Effective mass along ∇x from the ground state's density, in a tetragonal lattice with space group P4/m

In the infinite continuum, H = −∇² + (∇²√ρ)/√ρ has ground state √ρ, where

ρ = 1 − 0.2 C₁ + 0.2 C₂
C₁ = cos x cos z + cos y cos z
C₂ = cos(2x + y) + cos(x − 2y)

The coordinates are the phases of the reciprocal basis vectors, in which ∇² = ∂x² + ∂y² + 1.5∂z². For small k along ∇x the lowest band is φ|k|². Bound φ = m/m*, which is also a mean-field condensate's superfluid fraction at this density.

Bounds are rounded outwards (lower ones down, upper ones up). Percentages come from the printed numbers.

For periodic u, the state √ρ exp(iκ(x + u)) has energy κ²J, where J = ⟨ρ|∇(x + u)|²⟩ is a mean over the cell. The best u is exact to order κ², so φ = min J. Term by term, 0.2 ≤ ρ ≤ 1.8, so φ ≥ 0.2. By Cauchy–Schwarz, any conserved current also gives a lower bound. A uniform one gives φ ≥ 1/⟨1/ρ⟩ ≥ 0.93, and straight streamlines (Leggett) the mean of each line's harmonic mean, φ ≥ 0.94. At fixed x, ρ averages to 1, so no u(x) improves on φ ≤ 1.

Any u has a residual r = ∇·ρ∇(x + u), and correcting it would lower J by exactly ⟨r (−∇·ρ∇)⁻¹ r⟩. Replacing ρ there by its extremes puts the minimum between J − R/0.2 and J − R/1.8, where R = ⟨r (−∇²)⁻¹ r⟩. These 21 waves are needed, with −∇²f = tf:

wave | t | mean square
f₁ = sin x cos z | 2.5 | 1/4
f₂ = sin(2x + y) | 5 | 1/2
f₃ = sin(x − 2y) | 5 | 1/2
f₄ = sin(x + y) | 2 | 1/2
f₅ = sin(x − y) | 2 | 1/2
f₆ = sin(x + y) cos z | 3.5 | 1/4
f₇ = sin(x − y) cos z | 3.5 | 1/4
f₈ = sin 2x | 4 | 1/2
f₉ = sin 2x cos z | 5.5 | 1/4
f₁₀ = sin 2y cos z | 5.5 | 1/4
f₁₁ = sin(x + y) cos 2z | 8 | 1/4
f₁₂ = sin(x − y) cos 2z | 8 | 1/4
f₁₃ = sin(2x + 2y) cos z | 9.5 | 1/4
f₁₄ = sin(2x − 2y) cos z | 9.5 | 1/4
f₁₅ = sin(3x − y) | 10 | 1/2
f₁₆ = sin 2x cos 2z | 10 | 1/4
f₁₇ = sin(x + 3y) | 10 | 1/2
f₁₈ = sin(3x + y) cos z | 11.5 | 1/4
f₁₉ = sin(x − 3y) cos z | 11.5 | 1/4
f₂₀ = sin(4x + 2y) | 20 | 1/2
f₂₁ = sin(2x − 4y) | 20 | 1/2

∇x·∇C₁ = −f₁ and ∇x·∇C₂ = −2 f₂ − f₃. So u = 0 has r = 0.2 f₁ − 0.4 f₂ − 0.2 f₃ and R = 0.2²×(1/4)/2.5 + 0.4²×(1/2)/5 + 0.2²×(1/2)/5 ≈ 0.02400, giving 0.880 ≤ φ ≤ 0.987, which gains nothing from below. Next vary u in f₁, f₂ and f₃.

−∇·(C₁∇f₁) = (1/4) f₄ + (1/4) f₅ + (1/2) f₈ + f₁₁ + f₁₂ + (5/4) f₁₆
−∇·(C₂∇f₁) = −(1/4) f₆ + (3/4) f₁₀ + (7/4) f₁₄ + (9/4) f₁₈
−∇·(C₁∇f₂) = (3/2) f₆ + 2 f₉ + 3 f₁₃ + (7/2) f₁₈
−∇·(C₂∇f₂) = (5/2) f₁₅ + (5/2) f₁₇ + 5 f₂₀
−∇·(C₁∇f₃) = (3/2) f₇ − 2 f₁₀ + 3 f₁₄ + (7/2) f₁₉
−∇·(C₂∇f₃) = (5/2) f₁₅ − (5/2) f₁₇ + 5 f₂₁

With coefficients c₁, c₂ and c₃, J = 1 − 0.1 c₁ + 0.4 c₂ + 0.2 c₃ + 0.625 c₁² + 2.5 c₂² + 2.5 c₃². Near its minimum, u = 0.08 f₁ − 0.08 f₂ − 0.04 f₃ has J ≈ 0.97600 and
r = 0.004 f₄ + 0.004 f₅ − 0.02 f₆ − 0.012 f₇ + 0.008 f₈ − 0.032 f₉ + 0.004 f₁₀ + 0.016 f₁₁ + 0.016 f₁₂ − 0.048 f₁₃ − 0.052 f₁₄ + 0.06 f₁₅ + 0.02 f₁₆ + 0.02 f₁₇ − 0.092 f₁₈ − 0.028 f₁₉ + 0.08 f₂₀ + 0.04 f₂₁.
Then R ≈ 0.000861 (its largest parts being 21% from f₁₈, 21% from f₁₅ and 19% from f₂₀), so 0.9716 ≤ φ ≤ 0.9756. The best u has the symmetry of ∇x·∇ρ, and all such waves up to a cutoff give:

symmetrized waves in u | J ≤ | φ ≥ | φ ≤ | width/(1 − φ) | time
14 with t ≤ 5 | 0.9760 | 0.9718 | 0.9755 | 15% | 1 ms
36 with t ≤ 10 | 0.9756 | 0.9733 | 0.9753 | 8.0% | 1 ms
86 with t ≤ 18.5 | 0.9753 | 0.9741 | 0.9752 | 4.4% | 2 ms
192 with t ≤ 33.5 | 0.975018 | 0.974988 | 0.975014 | 0.10% | 4 ms
426 with t ≤ 58 | 0.9750097 | 0.9750072 | 0.9750094 | 0.0088% | 13 ms

So 1.0256311 ≤ m*/m ≤ 1.0256335. Second order in ρ − 1 gives 1 − 0.02400, which is provably too high, by about 4.0% of 1 − φ. Along ∇z, φ lies in [0.9875, 0.9876], so that direction is lighter.

Changing the modulation gives:

ρ | second order | certified φ
1 − 0.1 C₁ + 0.1 C₂ | 0.9940 | [0.9939, 0.9940]
1 + 0.2 C₂ | 0.9800 | [0.9795, 0.9796]
1 − 0.2 C₁ | 0.9960 | [0.9959, 0.9960]